Ranking 4 shapes of H₆⁵⁺

Shape I: Sites 1–6 are fixed at (0,0,2), (1,1,1), (2,0,0), (2,2,2), (3,1,1) and (4,2,2), in units of 1.8/√3.
Shape II: Sites 1–6 are fixed at (0,3,1), (1,0,0), (1,2,0), (1,2,2), (2,1,1) and (3,2,2), in units of 1.8/√3.
Shape III: Sites 1–6 are fixed at (0,0,1), (1,1,0), (1,1,2), (2,2,1), (3,3,0) and (3,3,2), in units of 1.8/√3.
Shape IV: Sites 1–6 are fixed at (0,1,1), (1,0,2), (2,1,1), (3,0,0), (3,0,2) and (3,2,2), in units of 1.8/√3.
Each site holds a proton. An electron in ℝ³ has H = −½Δ − Σ Zᵢ/rᵢ in atomic units, Zᵢ being the 6 charges and rᵢ its distances to them. How do I, II, III and IV rank by the ground energy E, and by E + U with the nuclear repulsion U?

Bounds are rounded outwards (lower ones down, upper ones up). Differences and the percentage come from the printed bounds.

First, each one's point group, its repulsion, and the upper bound from an atomic orbital exp(−Zᵢrᵢ) on the best site:
I (C₁): U = 6/1.8 + 2/√4.32 + 3/√8.64 + 2/√11.88 + 1/3.6 + 1/√21.6 is in [6.389406, 6.389407]. Site 2 feels the potential 3/1.8 + 1/2.08 + 1/3.45 ≈ 2.44, and gives E ≤ −2.78.
II (C₂): U = 6/1.8 + 3/√4.32 + 3/√8.64 + 2/√11.88 + 1/3.6 is in [6.655366, 6.655367]. Site 5 feels the potential 4/1.8 + 1/2.94 ≈ 2.56, and gives E ≤ −2.88.
III (C₂v): U = 6/1.8 + 2/√4.32 + 3/√8.64 + 2/3.6 + 2/√20.52 is in [6.313270, 6.313271]. Site 4 feels the potential 4/1.8 + 1/2.94 ≈ 2.56, and gives E ≤ −2.88.
IV (Cs): U = 5/1.8 + 4/√4.32 + 3/√8.64 + 3/√11.88 is in [6.593287, 6.593288]. Site 3 feels the potential 4/1.8 + 1/2.08 ≈ 2.70, and gives E ≤ −3.01.

By Lieb's monotonicity theorem, E can't fall if none of the 15 distances shrinks. No matching of equal nuclei does that for any two of I, II, III and IV.

Write E = −k²/2. Relative to −½Δ + k²/2, each k/rᵢ has the eigenvalue 1/n on the nth shell of Sturmians (hydrogen orbitals with exponent k) about its site. Raising these to 1/(N+1) past shell N can only strengthen the attraction, and dropping them only weaken it, so finite matrices enclose E (Birman–Schwinger). The table has these enclosures, and how many of the 6 pairs they order.
N | I | II | III | IV | by E | by E+U | time
2 | [−3.87, −2.02] | [−3.89, −2.11] | [−3.85, −1.96] | [−3.88, −2.10] | 0 | 0 | 50 ms
4 | [−3.21, −2.93] | [−3.30, −3.10] | [−3.17, −2.86] | [−3.31, −3.11] | 0 | 0 | 70 ms
6 | [−3.167, −3.122] | [−3.270, −3.238] | [−3.112, −3.063] | [−3.275, −3.245] | 5 | 5 | 0.2 s
8 | [−3.159, −3.141] | [−3.263, −3.248] | [−3.104, −3.085] | [−3.268, −3.254] | 5 | 6 | 1.1 s

N = 8 leaves open II/IV in E. The ground state is invariant under its point group, and the same shells give a floor ρ under the second invariant level. So an invariant Gaussian trial function with variance σ² has Temple's E ≥ ⟨H⟩ − σ²/(ρ − ⟨H⟩).
II: 364 functions (10 s) give E ≤ ⟨H⟩ ≤ −3.2575982 and σ² ≤ 6.02×10⁻⁵; with ρ = −2.62, E(II) ≥ −3.2575982 − 6.02×10⁻⁵/0.6375982 ≥ −3.257693.
IV: 441 functions (12 s) give E ≤ ⟨H⟩ ≤ −3.2631010 and σ² ≤ 4.02×10⁻⁵; with ρ = −2.6, E(IV) ≥ −3.2631010 − 4.02×10⁻⁵/0.663101 ≥ −3.263162.

With the best bounds above, the differences in E are II − IV in [0.00540, 0.00557], I − II in [0.098, 0.117] and III − I in [0.037, 0.074]. So IV < II < I < III. The widest enclosure is 12% of the least difference between IV and III, 0.159101. Despite a smaller U, IV binds the electron better than II. The single orbitals wrongly put III below I. The differences in E + U are I − III in [0.002, 0.040], IV − I in [0.081, 0.100] and II − IV in [0.06748, 0.06765]. So III < I < IV < II.